Delsarte–Yudin bounds for 7 particles on the sphere S⁵ with the long-range repulsion −r³

N = 7 classical particles lie on the unit sphere in ℝ⁶, and r is the chord between two. The energy E sums −r³ over all 21 pairs, and E₀ is its minimum. Particles may coincide.

Bounds, including those on the energy's second difference in N, are rounded outwards (lower ones down, upper ones up) after allowing for numerical error, which can move even a round value. Gaps and the slack on the trial come from the printed bounds.

With t = x·y = 1 − r²/2, a pair has f(t) = −(2 − 2t)^(3/2). The zonal polynomials of S⁵ are P₁ = t, P₂ = (6t² − 1)/5, P₃ = (8t³ − 3t)/5, P₄ = (80t⁴ − 48t² + 3)/35, P₅ = (24t⁵ − 20t³ + 3t)/7, … By the addition theorem, each structure factor S_k = 1 + (2/7) Σ_pairs P_k(t) is a sum of squares. For h = Σ c_k P_k,
E = 24.5 c₀ − 3.5 h(1) + Σ_pairs (f − h) + 3.5 Σ_(k≥1) c_k S_k,
so E₀ ≥ 24.5 c₀ − 3.5 h(1) if h ≤ f and c₁, c₂, … ≥ 0. Numerically f = −3.01 + 4.17 P₁ − 0.926 P₂ − 0.136 P₃ − 0.0452 P₄ − 0.0201 P₅ − 0.0105 P₆ + … The negative P₂ term rules out h = f.

Linear programs find h, and interval arithmetic proves h ≤ f. The dual optimum (uncertified) gives a particle w partners at each contact point t, and its first negative S_k shows the least degree worth trying next.
degree | t (w) with w ≥ 0.01 | f(t) | lower bound | next S_k ≤ −0.002 (k ≤ 14) | seconds
1 | −1 (3.5), 1 (2.5) | −8, 0 | −98.01 | – | 0.01

The best of 300 descents puts the particles on 2 sites, to within r = 0.02: 1 site holding 4 and 1 site holding 3. Pairs of sites lie at t = −1 (×1). Its S_k start 0.14, 7.0, 0.14, 7.0, 0.14, 7.0. Its verified energy gives −98.01 ≤ E₀ ≤ −95.99. Random positions average −63.21, so the correlation energy (the amount that the upper bound saves) is 32.78. Relative to the correlation energy, the gap is 6.2% at degree 1.

A short certificate is exactly
h = −4.001 + 4 P₁,
with h ≤ f proved on 14 subintervals. It has h(1) = −0.001 against f(1) = 0, so E₀ ≥ −98.03. Its slack on the trial is 2.04. From unrounded values, S₁ supplies 99.0% of that. The table shares out the rest, assigning the trial's pairs to the nearest local minimum of f − h.
t | P₁ | f | h | pairs | share of slack
−1 | −1 | −8.000 | −8.001 | 12 | 0.6%
1 | 1 | 0 | −0.001 | 9 | 0.4%

The same h gives E₀ ≥ −2.0005N² + 0.0005N for every N.
N | lower | trial's sites × occupancy | upper
5 | −50.01 | 1×3 + 1×2 | −47.99
6 | −72.0150 | 2×3 | −71.9999
7 | −98.03 | 1×4 + 1×3 | −95.99
8 | −128.0280 | 2×4 | −127.9999
9 | −162.04 | 1×5 + 1×4 | −159.99
With the best bounds for 7, this puts E₀(8) − 2E₀(7) + E₀(6) between −8.1 and −3.9.

Must particles come close? If all pairs have r ≥ r₀, h ≤ f is only needed there, and degree 14 gives E ≥ −97.75 for r₀ = 0.1, E ≥ −97.03 for r₀ = 0.2 and E ≥ −95.90 for r₀ = 0.3. The last exceeds the upper bound, so every ground state has a pair with r < 0.3.